First hole band in a continuum model of alternately twisted trilayer WSe₂ at 4.5°

Take a moiré period of 4.2 nm and a mass of 0.43 mₑ, rounded so that a wave p = (h, j), in reciprocal vectors 60° apart, costs 264|p|² = 264(h² + hj + j²) meV. Summing over g = (1, 0), (−1, 1), (0, −1), and with illustrative couplings, one valley's holes see −42 Σ cos(g·r + 128°) in layer 1, −84 Σ cos(g·r − 128°) in layer 2 and −42 Σ cos(g·r + 128°) in layer 3. Tunnelling out of layer 2 multiplies by −9 Σ exp(iq·r), over q = (−1/3, −1/3), (2/3, −1/3), (−1/3, 2/3). Bloch vector k has p = k + G + K in layers 1 and 3 and k + G − K in layer 2, with K = (1/3, 1/3). G is any reciprocal vector. With bands E₁(k) ≤ E₂(k) ≤ …, bound the first one's width W and the gap Δ = min E₂ − max E₁, and test whether the band is topological.

Bounds not marked as approximate are rounded outwards (lower ones down, upper ones up), scaled squared distances up and margins down. Percentages and bounds on W and Δ come from the printed numbers.

The potential is at least −249.6 and the tunnelling at most 38.2 in norm, so H ≥ 264|p|² − 287.8. Using that on the waves beyond a cutoff, in the Schur complement, gives a lower matrix to set against Ritz's. At Γ and ±K, combine each wave with its turns by 120°, which takes (1, 0) to (−1, 1), and by 240°, weighted by 1, ωᵐ and ω²ᵐ, with ω = exp(2πi/3). H conserves this rotation index m, and the waves with |p|² ≤ 1/3 give these small matrices:

k | m | layer: diagonal entry | size of coupling | lowest level ≤ | with more waves
Γ | 0 | 1: 88 − 42 cos 128° ≈ 113.86; 2: 88 − 84 cos 128° ≈ 139.72; 3: 88 − 42 cos 128° ≈ 113.86 | 18, 18 | 98.3 | [92.1, 92.2]
Γ | 1 | 1: 88 − 42 cos 248° ≈ 103.73; 2: 88 − 84 cos 248° ≈ 119.47; 3: 88 − 42 cos 248° ≈ 103.73 | 9, 9 | 96.7 | [87.8, 87.9]
Γ | 2 | 1: 88 − 42 cos 8° ≈ 46.41; 2: 88 − 84 cos 8° ≈ 4.82; 3: 88 − 42 cos 8° ≈ 46.41 | 9, 9 | 1.3 | [−24.3, −24.2]
K | 0 | 1: 88 − 42 cos 128° ≈ 113.86; 2: 0; 3: 88 − 42 cos 128° ≈ 113.86 | 9√3, 9√3 | −4.1 | [−49.5, −49.4]
K | 1 | 1: 88 − 42 cos 8° ≈ 46.41; 3: 88 − 42 cos 8° ≈ 46.41 | 0 | 46.5 | [37.8, 37.9]
K | 2 | 1: 88 − 42 cos 248° ≈ 103.73; 3: 88 − 42 cos 248° ≈ 103.73 | 0 | 103.8 | [98.3, 98.4]
−K | 0 | 1: 0; 2: 88 − 84 cos 128° ≈ 139.72; 3: 0 | 9√3, 9√3 | −3.3 | [−14.1, −14.0]
−K | 1 | 2: 88 − 84 cos 8° ≈ 4.82 | – | 4.9 | [−23.6, −23.5]
−K | 2 | 2: 88 − 84 cos 248° ≈ 119.47 | – | 119.5 | [103.9, 104.0]

In the whole zone |k| ≤ 1/√3, and one lower matrix serves for all levels below 40 if the omitted waves lie higher:

waves | omitted waves at least | upper − lower for E₁ and E₂ at the corners
36 | 264(√(13/3) − 1/√3)² − 287.8 ≈ 310 | up to about 6.7
63 | 264(√(19/3) − 1/√3)² − 287.8 ≈ 705 | up to about 0.23
108 | 264(√(31/3) − 1/√3)² − 287.8 ≈ 1548 | up to about 0.0016

The rotations and a mirror with complex conjugation leave 1/6 of the zone, a triangle with corners Γ = (0, 0), K′ = (2/3, −1/3) and K = (1/3, 1/3) (K′ is equivalent to −K). Cut it into cells, and let μ ≤ E₁ be the lower matrix's least eigenvalue. For any point c, μ − 264|k − c|² is concave in k, so its least value at the corners bounds the whole cell. With rounded entries, four triangles give E₁ ≥ −57.3:

corners | μ there | c | 264 × squared distance to c | least difference
Γ, (1/3, −1/6), (1/6, 1/6) | −24.3, −27.6, −37.5 | (0.19, 0.08) | 15.3, 12.2, 1.6 | −39.8
(1/6, 1/6), (1/3, −1/6), K | −37.5, −27.6, −49.5 | (0.33, 0.17) | 7.2, 29.7, 7.2 | −57.3
(1/3, −1/6), (1/2, 0), K | −27.6, −37.5, −49.5 | (0.33, 0.17) | 29.7, 7.7, 7.2 | −57.3
(1/3, −1/6), K′, (1/2, 0) | −27.6, −23.6, −37.5 | (0.47, −0.06) | 11.8, 15.8, 1.7 | −39.4

From above, freeze each cell's lowest state at its centre. Its energy is convex in k, so the corners prove E₁ ≤ −6.8:

corners | frozen state's energy there
Γ, (1/3, −1/6), (1/6, 1/6) | −14.1, −20.1, −27.1
(1/6, 1/6), (1/3, −1/6), K | −36.1, −6.8, −39.8
(1/3, −1/6), (1/2, 0), K | −6.8, −36.1, −39.8
(1/3, −1/6), K′, (1/2, 0) | −20.0, −13.6, −27.3

E₂ is bounded from below like E₁, after adding to the lower matrix a large multiple of the projector on the centre's lowest state, which has rank one. Conversely, E₁ ≤ −49.490 at K, E₁ ≥ −23.576 at −K and E₂ ≤ −14.099 at K′, so Δ ≤ 9.477 and W ≥ 25.914. The slack is the distance to that, as a share of it. Now bisect the worst cell repeatedly, each half keeping its parent's bound if that is better. Here the corner values and distances aren't rounded.

triangles, at most | min E₁ ≥ | max E₁ ≤ | min E₂ ≥ | W ≤ | slack | time
4 | −56.9 | −6.8 | −14.5 | 50.1 | 93% | 0.3 s
16 | −49.6 | −20.7 | −14.1 | 28.9 | 12% | 1.2 s
64 | −49.529 | −23.575 | −14.100 | 25.954 | 0.15% | 1.8 s

So 25.914 ≤ W ≤ 25.954 and 9.475 ≤ Δ ≤ 9.477 meV. The band is isolated, with Δ/W ≥ 0.36, and has m = 2, 0 and 1 at Γ, K and −K. Up to sign, their sum is the Chern number modulo 3, so that is a multiple of 3, perhaps zero.

As the tunnelling varies from its 9 meV, these are the lowest state's m and the least margin by which it lies below the next:

tunnelling | Γ | K | −K
2 | 2, by 61 | 0, by 86 | 1, by 11
5 | 2, by 62 | 0, by 86 | 1, by 10
12 | 2, by 64 | 0, by 87 | 1, by 7.9
30 | 2, by 73 | 0, by 93 | 0, by 8.2

So bands 1 and 2 touch at −K between 12 and 30.